Moment hierarchy for the spin-1/2 XY model on the bond-decorated fluorite net, J = (1, 1)

Spins 1/2 with Pauli matrices X, Y, Z sit on the infinite fluorite net with an extra site on every bond. Its 3D cell has eleven sites (A, B1, B2, C1 to C8), and C7(0,0,−1) is C7 shifted by (0,0,−1) cells. Each cell's 16 bonds form two symmetry classes:
class 1, J₁ = 1: A–C1, A–C2, A–C3, A–C4, A–C5, A–C6, A–C7(0,0,−1), A–C8 (making eight-arm stars)
class 2, J₂ = 1: B1–C2, B1–C4(0,−1,0), B1–C7, B1–C8(−1,0,0), B2–C1(0,0,−1), B2–C3, B2–C5(1,0,0), B2–C6(0,1,0) (making four-arm stars)
H = Σ J (XᵢXⱼ + YᵢYⱼ) counts each bond once. Bound the ground-state energy per site, e.

Bounds and proved ranges are rounded outwards (lower ends down, upper ends up). Gaps and percentages come from the printed numbers.

Let t₁, t₂ be the means of ⟨XX + YY⟩ over each class. Then e = (8/11)t₁ + (8/11)t₂. Averaged over spin rotations about z, a bond has ⟨XX⟩ = ⟨YY⟩ = t/2. Squares give a first bound. Products are symmetrized, so that anticommuting strings cancel, and a string outside H is bounded by ±1.
Call A site 0 and C1, C2, C3, C4, C5, C6, C8, C7(0,0,−1) sites 1 to 8, with T₁ = X₀X₁+X₀X₂+X₀X₃+X₀X₄+X₀X₅+X₀X₆+X₀X₇+X₀X₈+Y₀Y₁+Y₀Y₂+Y₀Y₃+Y₀Y₄+Y₀Y₅+Y₀Y₆+Y₀Y₇+Y₀Y₈. For V = 12 + T₁,
  0 ≤ V² = 144 + 24T₁ + T₁².
On average T₁ = 8t₁ and T₁² ≤ 144, so 192t₁ ≥ −288.
Call B1 site 0 and C2, C7, C4(0,−1,0), C8(−1,0,0) sites 1 to 4, with T₁ = X₀X₁+X₀X₂+X₀X₃+X₀X₄+Y₀Y₁+Y₀Y₂+Y₀Y₃+Y₀Y₄. For V = 6.3 + T₁,
  0 ≤ V² = 39.69 + 12.6 T₁ + T₁².
On average T₁ = 4t₂ and T₁² ≤ 40, so 50.4 t₂ ≥ −79.69.
Multiplying by 0.003788 and 0.01443 and adding gives e ≥ −2.24088 + R, with the remainder R = −0.00003 t₁ + 0.0000008 t₂ (rounded away from zero). Since t₁ ≤ 2 and t₂ ≥ −2, R ≥ −0.00007. So e ≥ −2.2410.

Any state bounds e from above. These repeat a unit along the given cell vectors, perhaps with commuting or disjoint gates on top, so that interval arithmetic can evaluate them on the infinite lattice.
optimized unit | repeated by | e ≤
eleven unentangled spins | (1,0,0) (0,1,0) (0,0,1) | −1.4545
eleven spins with 16 commuting gates exp(−iθSᶻSᶻ), one a bond, in local axes | (1,0,0) (0,1,0) (0,0,1) | −1.5898
one 11-site cluster | (1,0,0) (0,1,0) (0,0,1) | −1.5605
one 12-site and one 10-site cluster joined by four 4-site gates | (1,0,0) (0,1,2) (0,1,0) | −1.5859

The matrix ⟨P†Q⟩ over any list of operators is positive semidefinite in every state. A ground state averaged over symmetries keeps its energy, so entries can be equated under translations and 48 point operations, and many vanish or coincide by spin symmetries and time reversal. Optimizing over the remaining entries, or moments, is a semidefinite program, whose dual certificate is verified in interval arithmetic. Lists are centred on A, B1 and C1, with 1 included, and reach is the sum of an operator's sites' distances from the centre, in bonds. For example, with A, C1, C2, C3 as sites 0 to 3, the matrix's real part includes
P \ Q | X₀ | X₁ | X₂ | iZ₀Y₂ | iZ₀Y₃
X₀ | 1 | (1/2)t₁ | (1/2)t₁ | (1/2)t₁ | (1/2)t₁
X₁ | (1/2)t₁ | 1 | ⟨X₁X₂⟩ | 0 | 0
X₂ | (1/2)t₁ | ⟨X₁X₂⟩ | 1 | −⟨Z₀Z₂⟩ | 0
iZ₀Y₂ | (1/2)t₁ | 0 | −⟨Z₀Z₂⟩ | 1 | ⟨Y₂Y₃⟩
iZ₀Y₃ | (1/2)t₁ | 0 | 0 | ⟨Y₂Y₃⟩ | 1

rung | operators added (how many at each centre) | moments | e ≥ | relative gap to −1.5898 | uncertified t₁, t₂ | seconds
1 | X, Y, Z to reach 1 (27+15+9); H's own bond strings to reach 1 (16+8+4) | 14 | −2.0571 | 29% | −1.41, −1.41 | <0.1
2 | X, Y, Z to reach 5 (375+357+258); H's own bond strings to reach 7 (128+128+128) | 472 | −2.0571 | 29% | −1.41, −1.41 | 1
3 | other Pauli strings on bonds to reach 3 (112+56+84) | 626 | −1.6639 | 4.7% | −1.09, −1.20 | 2
4 | products of spins two steps apart to reach 2 (324+90+99) | 1277 | −1.6249 | 2.2% | −1.06, −1.17 | 6
5 | three-spin products to reach 2 (756+162+27) | 2507 | −1.6213 | 2.0% | −1.06, −1.17 | 25
Three-spin products live on connected triples.

Starting from rung 4's −1.6249, each group of operators is either dropped or extended by one shell, and the extensions' gains were used to choose rung 5:
operators | e ≥ if dropped | next reach (how many) | moments | e ≥ if extended
X, Y, Z | −1.6475 | 6 (519+429+528) | 1429 | −1.6221
H's own bond strings | −1.6275 | 9 (272+248+200) | 1744 | −1.6249
other Pauli strings on bonds | −1.6339 | 5 (280+252+154) | 1797 | −1.6231
products of spins two steps apart | −1.6639 | 4 (540+342+405) | 2740 | −1.6223
three-spin products | absent | 2 (756+162+27) | 2507 | −1.6213
Dropping products of spins two steps apart costs most, 0.039 or 111% of that rung's gap. Of the extensions that were run, that of three-spin products gains most, 0.0036 or 10% of that rung's gap. Adding other Pauli strings on bonds gained 0.3932 at first, but only 0.009 of that is lost by dropping them now.

Rung 5 raises the −2.2410 worked out above to −1.6213, with a separate certificate that isn't printed. So −1.6213 ≤ e ≤ −1.5898, which is 0.1353 to 0.1668 below the unentangled state's −1.4545. Quantum Monte Carlo on 704 sites at temperature 1/10 gives an uncertified −1.6028 ± 0.0004, 59% of the way from the lower bound to the upper. Minimizing and maximizing a mean under rung 4 and e ≤ −1.5898 bounds it too.
symmetry-averaged mean | rung 5, uncertified | best trial state | proved range
t₁ | −1.060 | −1.038 | −1.099 to −0.975
t₂ | −1.169 | −1.148 | −1.211 to −1.087
XX on A–B1 (2 steps) | 0.422 | not run | 0.305 to 0.492
XX on A–C7 (3 steps) | −0.448 | not run | −0.511 to −0.316
XX on A–A(1,0,0) (4 steps) | 0.436 | not run | 0.189 to 0.598

At other values of J₂, rung 4 and a state with commuting gates, its repeating unit and angles chosen afresh for each row, give these bounds, beside the rung's uncertified means:
J₂ | e ≥ | e ≤ | relative gap | t₁ | t₂ | XX on A–B1
0.25 | −0.9970 | −0.9727 | 2.5% | −1.09 | −1.11 | 0.43
0.5 | −1.2025 | −1.1753 | 2.3% | −1.08 | −1.15 | 0.43
0.75 | −1.4126 | −1.3816 | 2.2% | −1.07 | −1.16 | 0.42
1.25 | −1.8386 | −1.7990 | 2.2% | −1.05 | −1.18 | 0.41
1.5 | −2.0533 | −2.0089 | 2.2% | −1.05 | −1.18 | 0.41
2 | −2.4850 | −2.4300 | 2.3% | −1.04 | −1.19 | 0.40